Entropy of a five-state model with exclusions up to second neighbours on the square lattice

Each site of the infinite square lattice is in one of the states a, b, c, d, e. Horizontal, vertical and diagonal neighbours may not form the pairs bd, be, cc, dd, de or ee, in either order. All allowed configurations have weight 1. Bound κ = lim Z^(1/N), where Z sums these weights on a rectangle of N sites with free boundaries. The entropy per site is ln κ.

Bounds are rounded outwards (lower ones down, upper ones up). Gaps and percentages come from the printed numbers.

Let λₙ and μₙ be the growth factors of Z per row on an open strip and on a cylinder, with rows of n sites. Building Z column by column instead uses a matrix S that is symmetric, because the weights are mirror symmetric. Rayleigh's principle for S, with half of a strip as trial vector, gives κ^(n−m) ≥ λₙ/λₘ for odd m < n, and tr Sⁿ gives κⁿ ≤ μₙ for even n (Calkin–Wilf).

Each growth factor is the top eigenvalue of a transfer matrix T. Rows equivalent under spatial symmetry or exchanging d with e form one class, as do those joined by a slash, which continue alike. Entry (i, j) sums the weights of all rows of class j that can follow one of class i. Rows that are forbidden, or that nothing can follow, are left out.

Strip of 1, on a, b, c, d: T = [1 1 1 2; 1 1 1 0; 1 1 0 2; 1 0 1 0] has the characteristic factor x⁴ − 2x³ − 6x² + 2x + 2, so λ₁ ≈ 3.5032.
Strip of 2, on aa, ab/bb, ac, ad, bc, cd: T = [1 3 2 4 2 4; 1 3 2 0 2 0; 1 3 0 4 0 0; 1 0 2 0 0 0; 1 3 0 0 0 0; 1 0 0 0 0 0] has the characteristic factor x³ − 6x² − 12x + 24, so λ₂ ≈ 7.2034. Closing it changes nothing, so μ₂ = λ₂.
Strip of 3, on aaa, aab, aac, aad, aba/abb/bab/bbb, abc/bbc, aca/cac, acb, acd, ada/dad/dae, adc, bac, bad, bcb/cbc, bcd, cad, cdc/dcd/dce: T = [1 2 2 4 5 4 2 2 4 6 4 2 4 2 4 4 6; 1 2 2 2 5 4 2 2 2 0 0 2 2 2 2 2 0; 1 2 1 4 5 2 0 0 0 6 2 1 4 0 0 2 0; 1 1 2 2 0 0 2 1 2 0 0 1 0 0 0 2 0; 1 2 2 0 5 4 2 2 0 0 0 2 0 2 0 0 0; 1 2 1 0 5 2 0 0 0 0 0 1 0 0 0 0 0; 1 2 0 4 5 0 0 0 0 6 0 0 4 0 0 0 0; 1 2 0 2 5 0 0 0 0 0 0 0 2 0 0 0 0; 1 1 0 2 0 0 0 0 0 0 0 0 0 0 0 0 0; 1 0 2 0 0 0 2 0 0 0 0 0 0 0 0 0 0; 1 0 1 0 0 0 0 0 0 0 0 0 0 0 0 0 0; 1 2 1 2 5 2 0 0 0 0 0 1 2 0 0 2 0; 1 1 2 0 0 0 2 1 0 0 0 1 0 0 0 0 0; 1 2 0 0 5 0 0 0 0 0 0 0 0 0 0 0 0; 1 1 0 0 0 0 0 0 0 0 0 0 0 0 0 0 0; 1 1 1 2 0 0 0 0 0 0 0 1 0 0 0 2 0; 1 0 0 0 0 0 0 0 0 0 0 0 0 0 0 0 0] maps (113, 89, 74, 39, 76, 49, 58, 44, 15, 20, 10, 59, 31, 36, 11, 25, 6) to (2089, 1651, 1372, 727, 1409, 902, 1071, 811, 280, 377, 187, 1092, 569, 671, 202, 463, 113), so 569/31 ≤ λ₃ ≤ 377/20. Numerically, λ₃ ≈ 18.524.
Cylinder of 3, on aaa, aab/abb/bbb, aac, aad, abc/bbc, acd: T = [1 7 3 6 9 12; 1 7 3 0 9 0; 1 7 0 6 0 0; 1 0 3 0 0 0; 1 7 0 0 0 0; 1 0 0 0 0 0] maps (254, 222, 139, 45, 121, 17) to (3788, 3314, 2078, 671, 1808, 254), so 671/45 ≤ μ₃ ≤ 2078/139. Numerically, μ₃ ≈ 14.931.

Each eigenvalue lies between a Rayleigh quotient and the largest ratio (Tv)ᵢ/vᵢ of a positive vector (Collatz–Wielandt), and what follows uses those enclosures unrounded, or the exact values. The table takes the best m, and gives the least gap so far in ln κ over the entropy, Δ ≈ 0.910 per site. The time at n = 5 includes finding μ₅.
n | m | κ ≥ | κ ≤ | gap/Δ | time
2 | 1 | 2.0562 | 2.6840 | 29% | <0.01 s
3 | 1 | 2.2994 | – | 17% | <0.01 s
4 | 3 | 2.4322 | 2.4952 | 2.8% | <0.01 s
5 | 3 | 2.4623 | – | 1.5% | 0.03 s
6 | 5 | 2.4801 | 2.4862 | 0.27% | 0.2 s
7 | 5 | 2.4830 | – | 0.14% | 0.3 s
8 | 7 | 2.48475 | 2.48537 | 0.027% | 13 s

Parity matters here: λ₃/λ₂ = 2.572 exceeds κ and μ₃^(1/3) = 2.462 is below κ.

Altogether 0.91017 ≤ ln κ ≤ 0.91043. Averaging each interaction independently, like Pauling, gives κ ≈ 5 × (16/25)² × 256/625 = 0.83886, whose logarithm lies 119% of Δ below the lower bound.